Bound states of a waveguide dead end with one lead

· · A B C D E
· · F G H I ·
J K L · · ↓ ·
M N · · · · ·

A to N are unit squares. The arrow continues its row or column to infinity. With hard walls, bound the eigenvalues λₙ of −∇² below the continuum.

Bounds are rounded outwards (lower ones down, upper ones up). Gaps and binding energies come from the printed numbers.

The lead is 1 wide, so the continuum's edge is π² = 9.869604. Hersch's method gives each shared border its own number p, and adds p∫ψ² over that border to the energy on one side and −p∫ψ² on the other, which changes nothing in total. Each piece then separates into intervals with these Robin coefficients at their ends (∞ at walls), and λ₁ is at least the lowest piece's level. The table gives each interval's two coefficients and its ground state, with rounded constants and coordinates measured within the piece, and adds up the exact levels, each rounded down.

piece | x ends: ground state | y ends: ground state | level ≥
A | (∞, −0.76): sin(0.828x) | (−0.12, ∞): sin(1.49(1−y)) | 0.68 + 2.22 = 2.90
B | (0.76, −0.01): cos(0.767x − 0.78) | (−0.08, ∞): sin(1.52(1−y)) | 0.58 + 2.30 = 2.88
C | (0.01, 0.64): cos(0.732x − 0.014) | (−0.05, ∞): sin(1.54(1−y)) | 0.53 + 2.36 = 2.89
D | (−0.64, 2.66): sin(0.435(1−x) + 0.16) | (0.12, ∞): sin(1.64(1−y)) | 0.18 + 2.70 = 2.88
E | (−2.66, ∞): sinh(2.63(1−x)) | (∞, ∞): sin(πy) | −6.94 + 9.86 = 2.92
F | (∞, −0.32): sin(1.34x) | (1.46, 0.12): cos(1.06y − 0.94) | 1.78 + 1.11 = 2.89
G | (0.32, −0.02): cos(0.516x − 0.55) | (∞, 0.08): sin(1.62y) | 0.26 + 2.62 = 2.88
H | (0.02, 0.34): cos(0.572x − 0.035) | (∞, 0.05): sin(1.60y) | 0.32 + 2.56 = 2.88
I | (−0.34, ∞): sin(1.32(1−x)) | (2.64, −0.12): sin(1.07y + 0.39) | 1.73 + 1.15 = 2.88
J | (∞, −0.66): sin(0.976x) | (−0.24, ∞): sin(1.40(1−y)) | 0.95 + 1.96 = 2.91
K | (0.66, −1.24): cosh(1.30x + 0.56) | (1.38, ∞): sin(2.14(1−y)) | −1.70 + 4.59 = 2.89
L | (1.24, ∞): sin(2.10(1−x)) | (∞, −1.46): sinh(1.23y) | 4.42 − 1.52 = 2.90
M | (∞, −1.01): sinh(0.173x) | (∞, 0.24): sin(1.71y) | −0.04 + 2.92 = 2.88
N | (1.01, ∞): sin(2.03(1−x)) | (∞, −1.38): sinh(1.11y) | 4.12 − 1.24 = 2.88

The lead at I, with p = −2.64, has π² − 2.64² ≥ 2.90. So λ₁ ≥ 2.88.

Cutting off a lead 1.5 widths down with a Robin wall of coefficient κ leaves a tail that costs at least its threshold minus κ². So λₙ is at least the smaller of that and the cut region's n-th level, which finite elements bound by Lehmann–Goerisch. The same functions, with tails that decay at the rate κ, give upper bounds. Binding is the edge minus the upper bound.

n | κ | lower | upper | binding/edge | gap/binding
1 | 2.623 | 2.98328 | 2.98329 | 69.8% | 0.00015%
2 | 2.302 | 4.56723 | 4.56726 | 53.7% | 0.00057%
3 | 2.274 | 4.69395 | 4.69397 | 52.4% | 0.00039%
4 | 1.615 | 7.25921 | 7.25927 | 26.4% | 0.0023%
5 | 0.9065 | 9.04734 | 9.04753 | 8.33% | 0.023%
6 | 0.5103 | 9.60878 | 9.60901 | 2.64% | 0.088%

Neumann cuts at the arrows' tails leave level 7 at or above 10.71, so exactly six levels lie below the edge. The maps give the trial probabilities in percent (uncertified), with the sign of ψ, or ± where both signs matter.

n = 1, with under 1% in the lead:
 ·  ·  5 19 20  6 <1
 ·  ·  5 19 20  6  ·
<1 <1 <1  ·  ·  ·  ·
<1 <1  ·  ·  ·  ·  ·

n = 2, with 1% in the lead:
  ·   · +10 +10  −8 −12  <1
  ·   · +13 +11  −9 −13   ·
 +3  +4  +1   ·   ·   ·   ·
 +2  +3   ·   ·   ·   ·   ·

n = 3, with under 1% in the lead:
  ·   ·  −1  −2  +1  +2  <1
  ·   ·  −1  −2  +1  +2   ·
+20 +27  +1   ·   ·   ·   ·
+19 +21   ·   ·   ·   ·   ·

n = 4, with 1% in the lead:
  ·   ·  +8  ±9 −10 +14  +2
  ·   · +20  ±8  ±9 +14   ·
 <1  +1  +4   ·   ·   ·   ·
 <1  <1   ·   ·   ·   ·   ·

n = 5, with under 1% in the lead:
  ·   ·  −7  −7  +1  −4  −1
  ·   · +11  ±2  +4  −1   ·
 −3 +16 +34   ·   ·   ·   ·
 −7  ±2   ·   ·   ·   ·   ·

n = 6, with 29% in the lead:
  ·   ·  <1  −2 −11 −17  −3
  ·   ·  <1  +3 +10 +22   ·
 <1  −1  −1   ·   ·   ·   ·
 +1  <1   ·   ·   ·   ·   ·